Ground-state bootstrap of coupled anharmonic modes

On the whole of ℝ², with ħ = 1, H = ½(p_x² + p_y²) + V and
  V = 0.5x⁴ + 0.5y² + y⁴ − 0.5xy² + 0.1y³.
Bound the ground energy E₀ on both sides.

Bounds, including derived ones, are rounded outwards (lower ones down, upper ones up). Widths, growth factors and percentages come from the printed numbers, and keep two significant digits.

The partial derivatives of V are
  V_x = 2x³ − 0.5y²
  V_y = 4y³ − xy + 0.3y² + y
Stationarity, ⟨[H, O]⟩ = 0, gives
  O = xp_x: ⟨p_x²⟩ = 2⟨x⁴⟩ − 0.5⟨xy²⟩
  O = yp_y: ⟨p_y²⟩ = 4⟨y⁴⟩ − ⟨xy²⟩ + 0.3⟨y³⟩ + ⟨y²⟩
  O = p_x: 2⟨x³⟩ − 0.5⟨y²⟩ = 0
  O = p_y: 4⟨y³⟩ − ⟨xy⟩ + 0.3⟨y²⟩ + ⟨y⟩ = 0
So E₀ = ⟨ε⟩, with ε = 1.5x⁴ + 3y⁴ − 1.25xy² + 0.25y³ + y².

Every state has ⟨O†O⟩ ≥ 0, and the ground state also has ⟨O†[H, O]⟩ ≥ 0, as O cannot lower its energy. For O = ∂_x + W, with a polynomial W, these are ⟨P⟩ ≥ 0 and ⟨N⟩ ≥ 0, where
  P = xV_x + W² − W_x, N = ½V_xx − 2WV_x + 0.5|∇W|², and likewise in the other variables.

From below:
  O = ∂_x + 0.1 + x + 0.1x² − 0.5y²: P₁ = 2.01x⁴ − 0.1x²y² + 0.25y⁴ + 0.2x³ − 1.5xy² + 1.02x² − 0.1y² − 0.99
  O = ∂_y + 1.5y: P₂ = 4y⁴ − xy² + 0.3y³ + 3.25y² − 1.5
  ε − 0.5P₁ − 0.5P₂ = 0.495x⁴ + 0.05x²y² + 0.875y⁴ − 0.1x³ + 0.1y³ − 0.51x² − 0.575y² + 1.245
This equals 0.95 + vᵀGv, where the positive pivots of G's Gaussian elimination show that it is a sum of squares:
  v = (y², x², y, x, 1), G = [0.875, 0.025, 0.05, 0, −0.3; 0.025, 0.495, 0, −0.05, −0.28; 0.05, 0, 0.025, 0, 0; 0, −0.05, 0, 0.05, 0; −0.3, −0.28, 0, 0, 0.295], pivots ≈ 0.88, 0.49, 0.022, 0.045, 0.014
Hence E₀ ≥ 0.95.

From above:
  O = ∂_x + 2.1x: N₃ = −8.4x⁴ + 2.1xy² + 3x² + 2.205
  O = ∂_y + 2.6y: N₄ = −20.8y⁴ + 5.2xy² − 1.56y³ + 0.8y² − 0.5x + 0.3y + 3.88
  −ε − 0.24N₃ − 0.21N₄ + 0.02V_x + 0.01V_y = 0.516x⁴ + 1.368y⁴ + 0.04x³ − 0.346xy² + 0.1176y³ − 0.72x² − 0.01xy − 1.175y² + 0.105x − 0.053y − 1.344
This equals −1.9 + vᵀGv:
  v = (y², x², y, x, 1), G = [1.368, 0, 0.0588, −0.173, −0.59; 0, 0.516, 0, 0.02, −0.38; 0.0588, 0, 0.005, −0.005, −0.0265; −0.173, 0.02, −0.005, 0.04, 0.0525; −0.59, −0.38, −0.0265, 0.0525, 0.556], pivots ≈ 1.4, 0.52, 0.0025, 0.015, 0.019
Hence E₀ ≤ 1.9.

Give weight 1 to x and y and weight 2 to each momentum. Both conditions, for all O up to a total weight, and stationarity, for products of two such O, form a semidefinite program in the moments. Its least and greatest ⟨H⟩ bound E₀, and its duals are checked exactly. The width between the bounds is relative to the zero-point energy, E₀ − min V ≈ 1.33.

constraints | free moments | lower | upper | width | seconds
⟨V⟩ with position moments only | 14 | −0.0001 | none | — | 0.02
weight 2, without ⟨O†[H, O]⟩ ≥ 0 | 11 | 1.02 | none | — | 0.02
weight 2 (8 operators) | 17 | 1.02 | 1.86 | 0.63 | 0.03
weight 3 (16 operators) | 35 | 1.3238 | 1.361 | 0.028 | 0.1
weight 4 (30 operators) | 52 | 1.326937 | 1.32751 | 4.3×10⁻⁴ | 0.5
weight 5 (50 operators) | 85 | 1.32695083 | 1.32695158 | 5.6×10⁻⁷ | 3
weight 6 (80 operators) | 115 | 1.32695085 | 1.32695087 | 1.5×10⁻⁸ | 11

Trial states give E₀ ≤ 1.3289 (Hartree product) and E₀ ≤ 1.32695086 (44 oscillator states a variable). The bootstrap's upper bound passes the first at weight 4.

With constraints left out at weight 4, each bound's distance from the opposite end of the best interval, [1.32695085, 1.32695086], grows by the factor in brackets:

restriction | lower | upper
momenta appear in no product | 1.3190 (×570) | 1.83 (×900)
⟨O†[H, O]⟩ ≥ 0 only to weight 3, stationarity kept | 1.3240 (×210) | 1.361 (×61)
⟨O†O⟩ only to weight 3 | 1.3243 (×190) | 1.338 (×20)
no O of weight 4 acts on x | 1.3252 (×130) | 1.346 (×34)
no O of weight 4 acts on y | 1.3258 (×83) | 1.342 (×27)

The same constraints bound other means. The further columns are uncertified.

mean of | certified at weight 4 | a loose optimum at weight 2, without ⟨O†[H, O]⟩ ≥ 0 | Hartree product state
x | [0.06806, 0.06877] | 0.056 | 0.068
y | [−0.01913, −0.01887] | −0.021 | −0.019
x² | [0.3653, 0.3665] | 0.50 | 0.37
y² | [0.26003, 0.26045] | 0.33 | 0.26
xy | [−0.00260, −0.00230] | −0.0039 | −0.0013
x⁴ | [0.36088, 0.36120] | 0.26 | 0.36
p_x² | [0.70919, 0.70971] | 0.50 | 0.71

The covariance of x and y is in [−0.00132, −0.00098], so they are anticorrelated. The variance of y is at least 0.259, so the dipole sum rule makes its polarizability at least 4 × 0.259² ≥ 0.268. A Gaussian with variances 0.35 and 0.25, centred at (0.06, −0.02), gives E₀ ≤ 1.3490, above the best upper bound by 1.7% of the zero-point energy.